Certifying the spin gap of a 3×3 torus in the Hubbard model

The nine sites have one orbital each, and the 18 bonds are 1–2–3, 4–5–6, 7–8–9, 1–3, 1–4, 1–7, 2–5, 2–8, 3–6, 3–9, 4–6, 4–7, 5–8, 6–9 and 7–9. The Hamiltonian is H = −t Σ hᵢⱼ + U Σ nᵢ↑nᵢ↓, where hᵢⱼ = Σσ (c†ᵢσ cⱼσ + h.c.) hops along a bond. Here t = −1 and U = 1, so energies are in units of |t|.

For nine electrons in this finite lattice model, E(S) is the lowest energy with total spin S. Which spin lies lowest, and by how much?

Bounds are rounded outwards (lower ones down, upper ones up, after a tiny safety margin that can shift even round values). Gaps and percentages come from the rounded numbers.

The one-electron levels are −2 (four times), 1 (four times) and 4, so nine free electrons leave an open shell, with one in the four orbitals at 1. The odd ring on sites 7, 8 and 9 puts the graph outside Lieb's theorem. The table has the first four of the five possible spins.

S | multiplets | free electrons | E(S) ≤ (numerical eigenvector)
1/2 | 8,820 | −15.00 | −12.883
3/2 | 5,760 | −12.00 | −10.306
5/2 | 1,215 | −9.00 | −7.753
7/2 | 80 | −6.00 | −5.132

The trial states suggest Δ = E(3/2) − E(1/2) ≈ 2.577, but a positive lower bound on Δ needs a lower bound on E(3/2) above −12.883. We minimize ⟨H⟩ over moments for which ⟨A†B⟩ is a positive semidefinite matrix, and verify the dual solution in interval arithmetic. The sector enters as ⟨A†Z⟩ = 0 for Z = Σnᵢ − 9 and the total Sᶻ − S and S⁺, which annihilate a multiplet's top state. Moments are averaged over the 72 permutations of the sites that preserve H. Rung 0 draws A and B from 1, cᵢσ, nᵢ, nᵢ↑nᵢ↓, cᵢ↑cᵢ↓ and the spins Sᵢ, and each later rung adds a family, all together with adjoints, spin-rotated images and i ↔ j.

rung | added | moments | seconds | E(1/2) ≥ | E(3/2) ≥ | Δ ≥ | Δ ≤
0 | – | 23 and 23 | 0.1 | −15.001 | −12.001 | 0.882 | 4.695
1 | nᵢ↓cᵢ↑ on the 9 sites | 31 and 31 | 0.1 | −13.103 | −10.886 | 1.997 | 2.797
2 | Sᶻᵢcⱼ↑ + S⁻ᵢcⱼ↓ on the 18 bonds | 75 and 75 | 0.3 | −13.008 | −10.548 | 2.335 | 2.702
3 | Sᶻᵢcₖ↑ + S⁻ᵢcₖ↓ on the 18 pairs i, k two bonds apart | 145 and 145 | 1.2 | −12.925 | −10.511 | 2.372 | 2.619
4 | c†ᵢσ cⱼσ′ and cᵢσ cⱼσ′ on the 18 bonds | 194 and 194 | 1.9 | −12.924 | −10.511 | 2.372 | 2.618
5 | c†ⱼ↓cᵢ↑cᵢ↓ on the 18 bonds | 266 and 266 | 3.1 | −12.916 | −10.479 | 2.404 | 2.610
6 | nᵢcⱼ↑ on the 18 bonds | 363 and 363 | 5.2 | −12.915 | −10.472 | 2.411 | 2.609

Rung 0 is the first to prove Δ > 0, and the last bracket is 7.7% as wide as the expected gap. For the other spins, rung 0 without the condition on S⁺ gives E(S) ≥ −9.001 for all S ≥ 5/2. So the ground state is a doublet, and these bounds put every other spin at least 2.411 higher. The differences of each rung's two lower bounds, 2.217, 2.460, 2.414, 2.413, 2.437 and 2.443 from rung 1 on, are only estimates. At rung 6, a rotation-invariant mixture with only ⟨S²⟩ ≥ 15/4 has 172 moments and gives E(3/2) ≥ −12.492, a loss of 2.020. Keeping Sᶻ = 3/2 but dropping the condition on S⁺ gives −10.472, with no loss at these digits.

Some uncertified moments at rung 6, beside the symmetry-averaged trial states', are:

moment | S = 1/2, optimum | S = 1/2, trial | S = 3/2, optimum | S = 3/2, trial
⟨Sᶻ₁⟩ | 0.056 | 0.056 | 0.167 | 0.167
⟨h₁₂⟩ | −0.826 | −0.827 | −0.660 | −0.662
electrons per orbital at −2.000 | 1.990 | 1.992 | 1.742 | 1.744
electrons per orbital at 1.000 | 0.259 | 0.257 | 0.507 | 0.505
electrons per orbital at 4.000 | 0.004 | 0.004 | 0.006 | 0.004

For other values of U the first rungs give these lower bounds on Δ.

U | E(1/2) ≤ | E(3/2) ≤ | difference | rung 1 | rung 2 | rung 3 | rung 4 | rung 5 | rung 6
−8 | −38.827 | −33.161 | 5.666 | 3.719 | 3.971 | 4.174 | 4.265 | 4.634 | 5.027
−2 | −19.861 | −16.790 | 3.071 | 2.169 | 2.272 | 2.340 | 2.443 | 2.611 | 2.804
2 | −10.981 | −8.778 | 2.203 | 1.104 | 1.723 | 1.802 | 1.803 | 1.834 | 1.841
4 | −7.824 | −6.320 | 1.504 | −0.292 | 0.696 | 0.838 | 0.844 | 0.869 | 0.879
8 | −4.144 | −3.647 | 0.497 | −1.466 | −0.271 | −0.093 | −0.086 | −0.066 | −0.042
16 | −2.042 | −1.905 | 0.137 | −1.129 | −0.223 | −0.099 | −0.097 | −0.087 | −0.075